Ground-state energy of a 2:1 mixture of parallel dipoles with Z = 3 and 4 in 2 dimensions

Classical parallel dipoles of the species P and Q, with moments Z = 3 and 4, fill a plane in the proportions 2:1. The pair energy is Z_i Z_j/r³. The dipoles are normal to the plane, and there is one per unit area on average. Bound E₀, the infimum of the energy per formula unit P₂Q over all periodic arrangements, with any cell.

Bounds are rounded outwards (lower ones down, upper ones up). Gaps and other differences come from the printed bounds.

Write 1/r³ = (2/√π) ∫ √τ exp(−τr²) dτ. Each Gaussian is nonnegative and so is its transform, so it contributes at least the larger of 0 and ½[(100/3)π/τ − 34], from the mean density and ΣZ² = 34. They cross at τ = (50/51)π. Integrating gives Onsager's smearing bound, E₀ ≥ (4π/3) × 34 × (50/51)^(3/2) ≥ 138.25.

A crystal with the energy ε per particle at density 1 has ερ^(3/2) at density ρ. Coexisting crystals at equal pressure then have the mean energy ⟨ε^(2/5)⟩^(5/2), so the table gives ε^(2/5). It has the pure crystals and the best compounds tried (overall or for this composition), whose free parameters are tuned within a range.
formula | structure type | if unmixed | change | value, at most
P | triangular | – | – | 4.37420712
Q | triangular | – | – | 5.50617909
PQ₂ | centred honeycomb | 5.12885510 | −0.00010 | 5.12875118
PQ₂ | double rows (b/a = 5.09) | 5.12885510 | 0.0010 | 5.12985703
P₂Q | centred honeycomb | 4.75153111 | −0.00070 | 4.75083079
P₂Q | double rows (b/a = 5.07) | 4.75153111 | 0.0016 | 4.75313410
P₂Q | snub square | 4.75153111 | 0.090 | 4.84103193
P₃Q | centred kagome | 4.65720011 | 0.00074 | 4.65794449
The lowest combination with the right composition is P₂Q, with E ≤ 147.586. Here P₂Q is p6mm with a = 1.861, Q at (0, 0), P at (1/3, 2/3).

More generally, replace each pair energy by a smooth h_ij(r) that is no larger. If the matrix of Fourier transforms ĥ_ij(k) is positive semidefinite, the sum of h over all pairs and self-pairs is a sum of squares over k, so keeping k = 0 alone gives E₀ ≥ [Σ n_i n_j ĥ_ij(0)/3 − Σ n_i h_ii(0)]/2, where n = 2, 1. A semidefinite program takes h_ij as a Gaussian-smoothed pair energy plus a polynomial in r² times a Gaussian, and interval arithmetic verifies it. Its dual is the relaxed optimum, a set of neighbour shells (uncertified, and counted only above 0.02 neighbours) that no crystal need have. The table has the nearest shell of each kind of pair. Gaps are relative to the size of the upper bound.
method | P around P | Q around P | Q around Q | lower bound | gap | seconds (per Gaussian width)
Gaussians | – | – | – | 138.25 | 6.3% | –
degree 3 | 2.95 at 1.04 | 3.24 at 1.10 | – | 147.159 | 0.29% | 0.2
degree 7 | 2.79 at 1.04 | 3.06 at 1.09 | 0.25 at 1.15 | 147.448 | 0.094% | 0.2
degree 15 | 2.78 at 1.04 | 3.06 at 1.09 | 0.21 at 1.15 | 147.476 | 0.075% | 0.6
degree 25 | 2.77 at 1.04 | 3.06 at 1.09 | 0.2 at 1.15 | 147.476 | 0.075% | 1.3
So 147.476 ≤ E₀ ≤ 147.586. For comparison, P₂Q has 3 P around P at 1.07, 3 Q around P at 1.07 and 6 Q around Q at 1.86.

Do the species mix? For one species with Z = 1 at density 1, the same method proves an energy ε of at least 4.4463725 per particle. By scaling, a fully separated state, whatever its crystals, has E ≥ 3[Σ n (Z²ε)^(2/5)/3]^(5/2) ≥ 147.640, and the pure crystals above give E ≤ 147.641. The combination above is lower, so mixing saves between 0.054 and 0.165 per formula unit.